Boundary terms in a cluster bound for the Hubbard model on the ladder with unequal legs at n = 1

Spin-½ electrons move on an infinite one-dimensional lattice with sites A and B in each cell. Each cell's bonds, with the far end's cell offset in brackets, are of three types:
  α (one leg): A–A(1), with t = 1
  β (the other leg): B–B(1), with t = 0.5
  γ (rungs): A–B, with t = 1
Each site has three bonds.

  H = −Σ_bonds t T_ij + Σ_sites (U/2) q_i²,

with T_ij = Σ_σ (c†_iσ c_jσ + h.c.) and q_i = n_i − 1. Here U = 16. There is n = 1 electron per site, and e is the ground-state energy per site.

Take the cluster A0 B0 A1 B1 A2 B2, with sites numbered 1 to 6 in that order. Sites are named by position, so B1 is site B of cell 1. Which equalities between the means of equivalent operators raise its lower bound on e most, starting from equal weights?

Bounds are rounded outwards (lower ones down, upper ones up). Gaps and percentages come from the printed numbers.

Averaging a ground state over the lattice's symmetries keeps its energy and gives equivalent terms equal means. So if a cluster operator h has the same total coefficient, for each type of term, as one cell of H, then 2e = ⟨h⟩, which is at least the lowest level λ of h over all sectors of particle number and Sᶻ. Particle–hole symmetry makes a chemical potential unnecessary. A cluster's means refer to the lowest state of h, or to a mixture if there are several. The cluster has the bonds α 13 35, β 24 46, γ 12 34 56. Equal weights give
  h = −0.5(T_13 + T_35) − 0.25(T_24 + T_46) − (1/3)(T_12 + T_34 + T_56) + (8/3)(q_1² + q_2² + q_3² + q_4² + q_5² + q_6²),
and e ≥ −0.23958. The largest sector has 400 states. Some of the means that should agree are (uncertified)
  q_1² 0.033, q_3² 0.050;
  T_12 0.348, T_34 0.245.

Upper bounds come from trial states. Uncorrelated sites, filled at random so as to minimize just the on-site terms, have energy 0. A Hartree–Fock state in a doubled cell (local spins up to 0.49, hardly any net spin) gives e ≤ −0.13928. Matrix-product states of bond dimension 16, 40 and 100 give e ≤ −0.17791, −0.17995 and −0.17998. A gap is the distance from a lower bound to −0.17998, relative to the energy 0.17998 gained over the uncorrelated sites.

If operators F and G are equivalent in the lattice, a multiple of F − G may be added to h, and the best one forces ⟨F⟩ = ⟨G⟩. Below, operators are averaged over the permutations generated by (1 5)(2 6). We write S_i for the spin at i, Y_ij = Σ_σ (c†_iσ c_jσ + h.c.)(n_i,−σ − n_j,−σ)² and S_ij = ½ c†_i σ c_j + h.c. (σ being the Pauli matrices). For the five types of operator whose means disagree most, among simple ones on up to three orbitals, imposing just the most violated relation gives
  S_3·S_4 − S_1·S_2, with mean 0.187: e ≥ −0.23058;
  Y_12 − Y_34, with mean 0.104: e ≥ −0.23769;
  T_12 − T_34, with mean 0.103: e ≥ −0.23786;
  q_3² − q_1², with mean 0.017: e ≥ −0.22945;
  q_1² S_3·S_4 − q_3² S_1·S_2, with mean 0.013: e ≥ −0.22798.
Each step below makes such trials and keeps the best, reoptimizing all coefficients. An arrow is a translation, and ~ another symmetry.
step | F | G | their sites | ⟨F⟩, ⟨G⟩ before | both after | lower bound | its rise as a share of the starting gap
1 | q_1² S_3·S_4 | q_3² S_1·S_2 | A0 A1 B1 ~ A1 A0 B0 | −0.004, −0.017 | −0.010 | −0.22798 | 19%
2 | Y_12 | Y_34 | A0 B0 → A1 B1 | 0.433, 0.199 | 0.314 | −0.21951 | 14%
3 | q_3² | q_1² | A1 → A0 | 0.044, 0.027 | 0.031 | −0.19889 | 35%
4 | q_4² | q_2² | B1 → B0 | 0.021, 0.015 | 0.016 | −0.19266 | 10%
5 | q_3² S_1·S_4 | q_1² S_2·S_3 | A1 A0 B1 ~ A0 B0 A1 | 0.002, −0.002 | 0.002 | −0.18992 | 4.6%
6 | T_12 | T_34 | A0 B0 → A1 B1 | 0.358, 0.350 | 0.355 | −0.18918 | 1.2%
7 | S_2·S_14 | S_4·S_23 | B0 A0 B1 ~ B1 B0 A1 | 0.016, 0.004 | 0.011 | −0.18887 | 0.5%
8 | S_1·S_2 | S_3·S_4 | A0 B0 → A1 B1 | −0.448, −0.487 | −0.480 | −0.18861 | 0.4%
9 | S_1·S_23 | S_3·S_14 | A0 B0 A1 ~ A1 A0 B1 | −0.008, −0.012 | −0.011 | −0.18856 | 0.1%
10 | S_2·S_3 | S_1·S_4 | B0 A1 ~ A0 B1 | 0.219, 0.215 | 0.217 | −0.18854 | 0.03%

At step 4 the largest mismatch, 0.040 between S_3·S_4 and S_1·S_2, would have gained 0.00028, against 0.00623 for the one kept. Steps 1, 2, 5, 7, 8, 9 and 10 bring in operators that h did not contain. Rounded to three decimals, the final certificate adds to h
  0.584(q_1² S_3·S_4 − q_3² S_1·S_2) − 0.069(Y_12 − Y_34) + 4.07(q_3² − q_1²) + 4.776(q_4² − q_2²) + 3.302(q_3² S_1·S_4 − q_1² S_2·S_3) + 0.641(T_12 − T_34) + 0.095(S_2·S_14 − S_4·S_23) + 0.028(S_1·S_2 − S_3·S_4) + 0.047(S_1·S_23 − S_3·S_14) + 0.027(S_2·S_3 − S_1·S_4).
With 0, 1, 2, … electrons the lowest levels are about 16.00, 7.84, 1.08, 0.52, −0.09, −0.30, −0.377, −0.30, −0.09, 0.52, 1.08, 7.84, 16.00. The proved minimum gives e ≥ −0.37708/2 = −0.18854.

Optimizing the weights of H's terms imposes 3 relations and gives −0.19489. Whole families, with P_ij = c†_i↑ c†_i↓ c_j↓ c_j↑ + h.c., X_ij = Σ_σ (c†_iσ c_jσ + h.c.)(n_i,−σ − ½) and R_kij = c†_k↑ c†_k↓ (c_i↓ c_j↑ + c_j↓ c_i↑) + h.c., add to that:
family | more relations | lower bound | share of that gap closed
+ q_k² S_i·S_j | 6 | −0.18899 | 40%
+ X_ij | 2 | −0.19256 | 16%
+ R_kij | 2 | −0.19401 | 5.9%
+ q_k² T_ij | 4 | −0.19409 | 5.4%
+ S_k·S_ij | 2 | −0.19422 | 4.5%
+ S_i·S_j | 2 | −0.19424 | 4.4%
+ q_k T_ij | 2 | −0.19438 | 3.4%
+ P_ij | 2 | −0.19465 | 1.6%
+ q_i q_j | 2 | −0.19470 | 1.3%
+ Y_ij | 1 | −0.19483 | 0.4%
+ q_i² q_j² | 2 | −0.19483 | 0.4%
+ the families on up to two orbitals together | 11 | −0.19233 | 17%
+ the families on up to three orbitals together | 27 | −0.18737 | 50%
The first eight families' largest mismatches at the optimized weights are q_1² S_3·S_4 −0.003 against q_3² S_1·S_2 −0.011; X_14 0.018 against X_32 0.012; R_123 0.024 against R_314 0.021; q_3² T_24 0.004 against q_1² T_24 0.001; S_2·S_14 0.021 against S_4·S_23 −0.001; S_1·S_2 −0.470 against S_3·S_4 −0.476; q_3 T_14 −0.021 against q_1 T_23 −0.024; P_12 0.011 against P_34 0.010.
The last row took 0.6 s from a warm start, and the ten chosen relations reach 98% of its gain over their starting point.

The gap 0.00739 of the best bound splits among the terms of H by the difference of their uncertified means:
term | coefficient per site | mean in the bound | in the best trial state | part of the gap
q_i² on A | 4 | 0.02974 | 0.02692 | −0.01128
q_i² on B | 4 | 0.01539 | 0.01555 | 0.00064
T_ij on α bonds | −0.5 | 0.30864 | 0.24865 | 0.03000
T_ij on β bonds | −0.25 | 0.14772 | 0.11835 | 0.00734
T_ij on γ bonds | −0.5 | 0.35322 | 0.39191 | −0.01935
These approximate parts add up to 0.00735.

Result: −0.18737 ≤ e ≤ −0.17998, a gap of 4.1%. The lower bound comes from adding the families on up to three orbitals together, by a separate certificate that is not shown. The best mean-field energy found, −0.13928, is too high by 0.04070 to 0.04809.